Thermal magnetization of the spin-½ anisotropic XY ferromagnet in a field on the sawtooth chain at T = 8

The infinite sawtooth chain has sites A and B in each cell (x). With a bare letter meaning cell 0, the bonds of type 1 are the translates of A–B and A–B(−1); those of type 2 are the translates of A–A(1). Each site has Pauli matrices X, Y, Z, and H is the sum of −2 XᵢXⱼ − YᵢYⱼ over bonds of type 1, −XᵢXⱼ − (1/2) YᵢYⱼ over bonds of type 2 and −Zᵢ over sites. Bound ⟨Z₁⟩, where spin 1 is on A, in any equilibrium state at temperature T = 8 that has all of H's symmetries.

Bounds are rounded outwards (lower ones down, upper ones up), unless marked "about". Gaps come from the printed numbers.

In equilibrium no local operator a can lower the free energy, which gives the energy–entropy balance ⟨a†[H,a]⟩/T ≥ ⟨a†a⟩ ln(⟨a†a⟩/⟨aa†⟩). The right side is convex, and so at least its tangent (1 + t)⟨a†a⟩ − c⟨aa†⟩ whenever c ≥ eᵗ.

Number the nearby sites 2 = B, 3 = B(−1), 4 = A(1), 5 = A(−1). Then [H, X₁] = 2iZ₁Y₂ + 2iZ₁Y₃ + iZ₁Y₄ + iZ₁Y₅ − 2iY₁ and [H, Z₁] = 4iY₁X₂ − 2iX₁Y₂ + 4iY₁X₃ − 2iX₁Y₃ + 2iY₁X₄ + 2iY₁X₅ − iX₁Y₄ − iX₁Y₅, and so on. Symmetry, with complex conjugation, reduces the averages needed below to m₁ = ⟨Z₁⟩, m₂ = ⟨X₁X₂⟩, m₃ = ⟨Y₁Y₂⟩, m₄ = ⟨Y₁Y₄⟩, m₅ = ⟨X₁X₄⟩, m₆ = ⟨Z₁Z₂⟩, m₇ = ⟨Y₂Y₃⟩, m₈ = ⟨Y₂Y₅⟩, m₉ = ⟨X₂X₃⟩ and m₁₀ = ⟨X₂X₅⟩. Each inequality is scaled to whole numbers.

For a lower bound:
a = X₁ + iY₁ has ⟨a†a⟩ = 2 − 2m₁, ⟨aa†⟩ = 2 + 2m₁ and ⟨a†[H,a]⟩ = −4 + 4m₁ + 8m₂ + 4m₃ + 2m₄ + 4m₅, and with t = 1/4, c = 9/7 gives −12 + 156m₁ + 28m₂ + 14m₃ + 7m₄ + 14m₅ ≥ 0.
a = Z₂ + iX₁Y₂ − iY₁X₂ − Z₁ has ⟨a†a⟩ = 4 + 4m₂ + 4m₃ − 4m₆, ⟨aa†⟩ = 4 − 4m₂ − 4m₃ − 4m₆ and ⟨a†[H,a]⟩ = 24 + 44m₂ + 34m₃ + 8m₄ + 16m₅ − 24m₆ + 4m₇ + 2m₈ + 8m₉ + 4m₁₀, and with t = 3/2, c = 9/2 gives 44 − 90m₂ − 95m₃ + 4m₄ + 8m₅ − 44m₆ + 2m₇ + m₈ + 4m₉ + 2m₁₀ ≥ 0.
Added with weights 7, 1, these make −40 + 1092m₁ + 106m₂ + 3m₃ + 53m₄ + 106m₅ − 44m₆ + 2m₇ + m₈ + 4m₉ + 2m₁₀ ≥ 0. As no m exceeds 1 in size, m₁ ≥ −281/1092, about −0.257.

For an upper bound:
a = X₁ − iY₁ has ⟨a†a⟩ = 2 + 2m₁, ⟨aa†⟩ = 2 − 2m₁ and ⟨a†[H,a]⟩ = 4 + 4m₁ + 8m₂ + 4m₃ + 2m₄ + 4m₅, and with t = 1, c = 11/4 gives 8 − 36m₁ + 4m₂ + 2m₃ + m₄ + 2m₅ ≥ 0.
As no m exceeds 1 in size, m₁ ≤ 17/36, about 0.472.

Imposing this for every a on k connected sites, at 12 equally spaced t up to ±1.1, with stationarity and positive density matrices on k + 1 sites, is a semidefinite program. Gaps are relative to a 14-site cluster's uncertified 0.11.
k | shapes of k sites | unknown averages | m₁ ≥ | m₁ ≤ | gap | time
1 | 2 | 8 | −0.251 | 0.397 | 589% | 0.1 s
2 | 2 | 39 | 0.010 | 0.219 | 190% | 0.3 s
3 | 4 | 183 | 0.060 | 0.164 | 95% | 6 s

At k = 3, the range is [−0.978, 0.984] without the balance inequalities, [0.050, 0.275] with only the negative t, [0.055, 0.165] with only the positive t, and [0.056, 0.170] with four t up to ±0.9. Leaving out stationarity gives [0.047, 0.180]. At other temperatures, with the t spaced to suit, it is [0.027, 0.035] at T = 32, [0.047, 0.074] at T = 16, [0.017, 0.313] at T = 4 and [−0.060, 0.440] at T = 2.